Quenched free energy of a disordered mixture of dimers and trimers on a chain

Rods of two and three sites cover part of an infinite chain without overlapping. A step adds a site, with weight u if a dimer starts there, v if a trimer does, or w if it is empty. Steps are independently of type A with (v, w) = (3, 3) or B with (v, w) = (6, 1), equally likely, and u = 1 throughout. Bound γ = lim ⟨ln Z⟩/N = −βf per step.

Bounds are rounded outwards (lower ones down, upper ones up), and the gaps between them come from the printed numbers.

The state is how many further sites are already covered, 0, 1 or 2. From the old state (row) to the new (column), the transfer matrices are A = [3 1 3; 1 0 0; 0 1 0] and B = [1 1 6; 1 0 0; 0 1 0].

By Jensen, averaging Z itself bounds γ from above: (1/2)A + (1/2)B = [4 2 9; 2 0 0; 0 2 0]/2 has the characteristic polynomial 2λ³ − 4λ² − 2λ − 9 and top eigenvalue 2.8865, so γ ≤ 1.0601. Multiplying each type's matrix by some c > 0 only adds ⟨ln c⟩ to γ, but can improve this annealed bound (Morita). Annealing shifts the types' frequencies to 0.595 and 0.405, and c = (5, 7) counters that. It gives [22 12 57; 12 0 0; 0 12 0]/2, with eigenvalue 16.7859, and subtracting (1/2) ln 5 + (1/2) ln 7 leaves γ ≤ 1.0429. Such weights on runs of 2, 3 and 4 steps give 1.04235, 1.042303 and 1.042243. From below, ln Z is convex in the entries' logarithms, so each entry may be replaced by its geometric mean: [1.732 1 4.243; 1 0 0; 0 1 0] has eigenvalue 2.6901, and γ ≥ 0.9895.

End the product of matrices with the column e = (3, 1, 1), which doesn't change γ. A step M after the k steps W multiplies Z by a weighted mean of the ratios of WMe's components to We's, whatever came earlier. So the mean logarithms of the least and greatest ratio bound γ.
k = 0: Ae = (13, 3, 1): 1 to 13/3; Be = (10, 3, 1): 1 to 10/3. So ln 1 ≤ γ ≤ (1/2) ln(13/3) + (1/2) ln(10/3), or 0.000 ≤ γ ≤ 1.336.
k = 1: AAe = (45, 13, 3): 3 to 13/3; ABe = (36, 10, 3): 36/13 to 10/3; BAe = (22, 13, 3): 11/5 to 13/3; BBe = (19, 10, 3): 19/10 to 10/3. So (1/4) ln 3 + (1/4) ln(36/13) + (1/4) ln(11/5) + (1/4) ln(19/10) ≤ γ ≤ (1/2) ln(13/3) + (1/2) ln(10/3), or 0.886 ≤ γ ≤ 1.336.
k = 2: AAAe = (157, 45, 13): 45/13 to 13/3; AABe = (127, 36, 10): 36/13 to 10/3; ABAe = (88, 22, 13): 11/5 to 13/3; ABBe = (76, 19, 10): 19/10 to 10/3; BAAe = (76, 45, 13): 38/11 to 13/3; BABe = (64, 36, 10): 36/13 to 10/3; BBAe = (53, 22, 13): 11/5 to 13/3; BBBe = (47, 19, 10): 19/10 to 10/3. So 0.922 ≤ γ ≤ 1.336.
k = 3: AAAAe = (555, 157, 45): 45/13 to 555/157; AAABe = (447, 127, 36): 36/13 to 447/157; AABAe = (325, 88, 22): 11/5 to 325/127; AABBe = (277, 76, 19): 19/10 to 277/127; ABAAe = (312, 76, 45): 38/11 to 39/11; ABABe = (258, 64, 36): 36/13 to 129/44; ABBAe = (220, 53, 22): 11/5 to 55/19; ABBBe = (190, 47, 19): 19/10 to 5/2; BAAAe = (280, 157, 45): 45/13 to 70/19; BAABe = (223, 127, 36): 36/13 to 223/76; BABAe = (188, 88, 22): 11/5 to 47/16; BABBe = (155, 76, 19): 19/10 to 155/64; BBAAe = (199, 76, 45): 38/11 to 199/53; BBABe = (160, 64, 36): 36/13 to 160/53; BBBAe = (153, 53, 22): 11/5 to 153/47; BBBBe = (126, 47, 19): 19/10 to 126/47. So 0.922 ≤ γ ≤ 1.081.

Gaps are relative to the plain annealed bound's excess over the last row's midpoint, 0.0179.
k | sequences | γ ≥ | γ ≤ | gap | time
3 | 16 | 0.922 | 1.081 | 888% | <0.01 s
4 | 32 | 1.010 | 1.081 | 397% | <0.01 s
5 | 64 | 1.030 | 1.081 | 285% | <0.01 s
6 | 128 | 1.030 | 1.048 | 101% | <0.01 s
7 | 256 | 1.036 | 1.047 | 61% | <0.01 s
8 | 512 | 1.0409 | 1.0467 | 32% | <0.01 s
10 | 2,048 | 1.0413 | 1.0428 | 8.4% | 0.01 s
12 | 8,192 | 1.04209 | 1.04238 | 1.6% | 0.06 s
14 | 32,768 | 1.042209 | 1.042283 | 0.41% | 0.2 s
16 | 131,072 | 1.042217 | 1.042239 | 0.12% | 0.9 s
18 | 524,288 | 1.0422309 | 1.0422360 | 0.028% | 3 s

The periodic chain AB = [4 6 18; 1 1 6; 1 0 0] grows at 1.0298 per step, below γ. Long pure stretches, with eigenvalues 3.5251 and 2.4288, give 1.0737, above γ.